Bottom of the lowest band, from local energies, in a hexagonal lattice with space group P6₃mc

A particle in the infinite continuum has H = −∇² + V, where

V = −0.6 C₁ + 0.6 C₂
C₁ = [sin x − sin y − sin(x − y)] cos z
C₂ = [cos x + cos y + cos(x − y)] sin 2z

The coordinates are the phases bᵢ·r of the cell's reciprocal basis, so ∇² = ∂x² + ∂x∂y + ∂y² + 0.5∂z², with energies in units of ħ²b₁²/2m. Reciprocal vectors G = (h, j, l) have integer entries, and |G|² = h² + hj + j² + 0.5l². Bound the least energy E₀, which is measured from V's mean.

Bounds are rounded outwards (lower ones down, upper ones up). Percentages come from the printed numbers.

Term by term V ≥ −(0.6×3 + 0.6×3) = −3.6, and subdividing the cell proves V ≥ v = −2.14. To improve on E₀ ≥ −2.14, write H = (∇ + ∇S)†·(∇ + ∇S) + ε, with S real and periodic. Here ε = V + ∇²S − |∇S|² is the local energy of exp(−S). The first term is nonnegative and annihilates exp(−S), so min ε ≤ E₀ ≤ max ε (Barta).

Build S from C₁ and C₂. Each symmetrized wave C below has −∇²C = tC, so its coefficient in ∇Cᵢ·∇Cⱼ is that in CᵢCⱼ times (tᵢ + tⱼ − t)/2.

wave | t | size at most
C₁ | 1.5 | 3
C₂ | 3 | 3
C₃ = cos x + cos y + cos(x − y) | 1 | 3
C₄ = [sin x − sin y − sin(x − y)] sin z | 1.5 | 3
C₅ = cos 2z | 2 | 1
C₆ = cos(2x − y) + cos(x − 2y) + cos(x + y) | 3 | 3
C₇ = [cos x + cos y + cos(x − y)] cos 2z | 3 | 3
C₈ = cos 2x + cos 2y + cos(2x − 2y) | 4 | 3
C₉ = [sin 2x − sin 2y − sin(2x − 2y)] sin z | 4.5 | 3
C₁₀ = [cos(2x − y) + cos(x − 2y) + cos(x + y)] cos 2z | 5 | 3
C₁₁ = [sin x − sin y − sin(x − y)] sin 3z | 5.5 | 3
C₁₂ = [cos 2x + cos 2y + cos(2x − 2y)] cos 2z | 6 | 3
C₁₃ = cos 4z | 8 | 1
C₁₄ = [sin 2x − sin 2y − sin(2x − 2y)] sin 3z | 8.5 | 3
C₁₅ = [cos x + cos y + cos(x − y)] cos 4z | 9 | 3
C₁₆ = [cos(2x − y) + cos(x − 2y) + cos(x + y)] cos 4z | 11 | 3
C₁₇ = [cos 2x + cos 2y + cos(2x − 2y)] cos 4z | 12 | 3

C₁² = 3/4 − (1/2) C₃ + (3/4) C₅ + (1/2) C₆ − (1/2) C₇ − (1/4) C₈ + (1/2) C₁₀ − (1/4) C₁₂, so |∇C₁|² = 9/8 − (1/2) C₃ + (3/8) C₅ + (1/8) C₈ − (1/2) C₁₀ + (3/8) C₁₂
C₁C₂ = −(1/2) C₄ + (1/4) C₉ − (1/2) C₁₁ + (1/4) C₁₄, so ∇C₁·∇C₂ = −(3/4) C₄ + (1/4) C₁₁ − (1/2) C₁₄
C₂² = 3/4 + (1/2) C₃ + (1/2) C₆ + (1/4) C₈ − (3/4) C₁₃ − (1/2) C₁₅ − (1/2) C₁₆ − (1/4) C₁₇, so |∇C₂|² = 9/4 + (5/4) C₃ + (3/4) C₆ + (1/4) C₈ + (3/4) C₁₃ + (3/4) C₁₅ + (5/4) C₁₆ + (3/4) C₁₇

For S = s₁C₁ + s₂C₂, ε has mean −1.125 s₁² − 2.25 s₂², and its terms include C₁ times −0.6 − 1.5 s₁ and C₂ times 0.6 − 3 s₂.

The coefficients −0.4 and 0.2 would make ∇²S cancel V. Tuned for a term-by-term estimate, S = −0.32 C₁ + 0.2 C₂ gives
ε = −0.2052 − 0.12 C₁ + 0.0012 C₃ − 0.096 C₄ − 0.0384 C₅ − 0.03 C₆ − 0.0228 C₈ + 0.0512 C₁₀ + 0.032 C₁₁ − 0.0384 C₁₂ − 0.03 C₁₃ − 0.064 C₁₄ − 0.03 C₁₅ − 0.05 C₁₆ − 0.03 C₁₇.
The waves add up to at most 1.7652 in size, so E₀ ≥ −1.971.

Tuned for the true minimum, S = −0.24 C₁ + 0.17 C₂ gives
ε = −0.129825 − 0.24 C₁ + 0.09 C₂ − 0.007325 C₃ − 0.0612 C₄ − 0.0216 C₅ − 0.021675 C₆ − 0.014425 C₈ + 0.0288 C₁₀ + 0.0204 C₁₁ − 0.0216 C₁₂ − 0.021675 C₁₃ − 0.0408 C₁₄ − 0.021675 C₁₅ − 0.036125 C₁₆ − 0.021675 C₁₇.
Subdivision proves −0.778 ≤ ε ≤ 0.67 everywhere.

Since min ε is concave in S, it can be maximized numerically, and then proved by subdivision. The listed waves join S in order of their terms' sizes in the last ε above. The shortfall is measured from the upper end of −0.2872 ≤ E₀ ≤ −0.2871, which Ritz's method and a Schur complement give in 668 fully symmetric functions (the ground state is positive, so it has that symmetry).

waves in S | rounded coefficients of C₁, C₂ | E₀ ≥ | relative shortfall | time
C₁ and C₂ | −0.24, 0.17 | −0.774 | 170% | 68 ms
+ C₄, C₁₄ | −0.32, 0.17 | −0.558 | 94% | 0.3 s
+ C₆, C₁₀, C₁₆ | −0.31, 0.17 | −0.545 | 90% | 1.1 s
+ C₈, C₁₁, C₁₂, C₁₅, C₁₇ | −0.37, 0.17 | −0.405 | 41% | 0.7 s
+ C₃, C₅, C₇, C₉, C₁₃ | −0.36, 0.17 | −0.379 | 32% | 0.8 s
+ 17 more from the previous row's ε | −0.38, 0.18 | −0.346 | 21% | 1.3 s

Add one wave to C₁ and C₂ and optimize again, for six of the 15 others. C₄ with a rounded coefficient of −0.067 gives E₀ ≥ −0.582 (removing 39% of the shortfall), C₆ with −0.022 gives −0.616 (32%), C₁₀ with 0.010 gives −0.689 (17%), C₁₄ with −0.013 gives −0.650 (25%), C₁₅ with 0.0048 gives −0.738 (7.4%) and C₁₆ with −0.0056 gives −0.721 (11%).

Second-order perturbation theory gives −0.6²×(3/4)/1.5 − 0.6²×(3/4)/3 ≈ −0.2700, which is provably too high, by about 6.0% of |E₀|.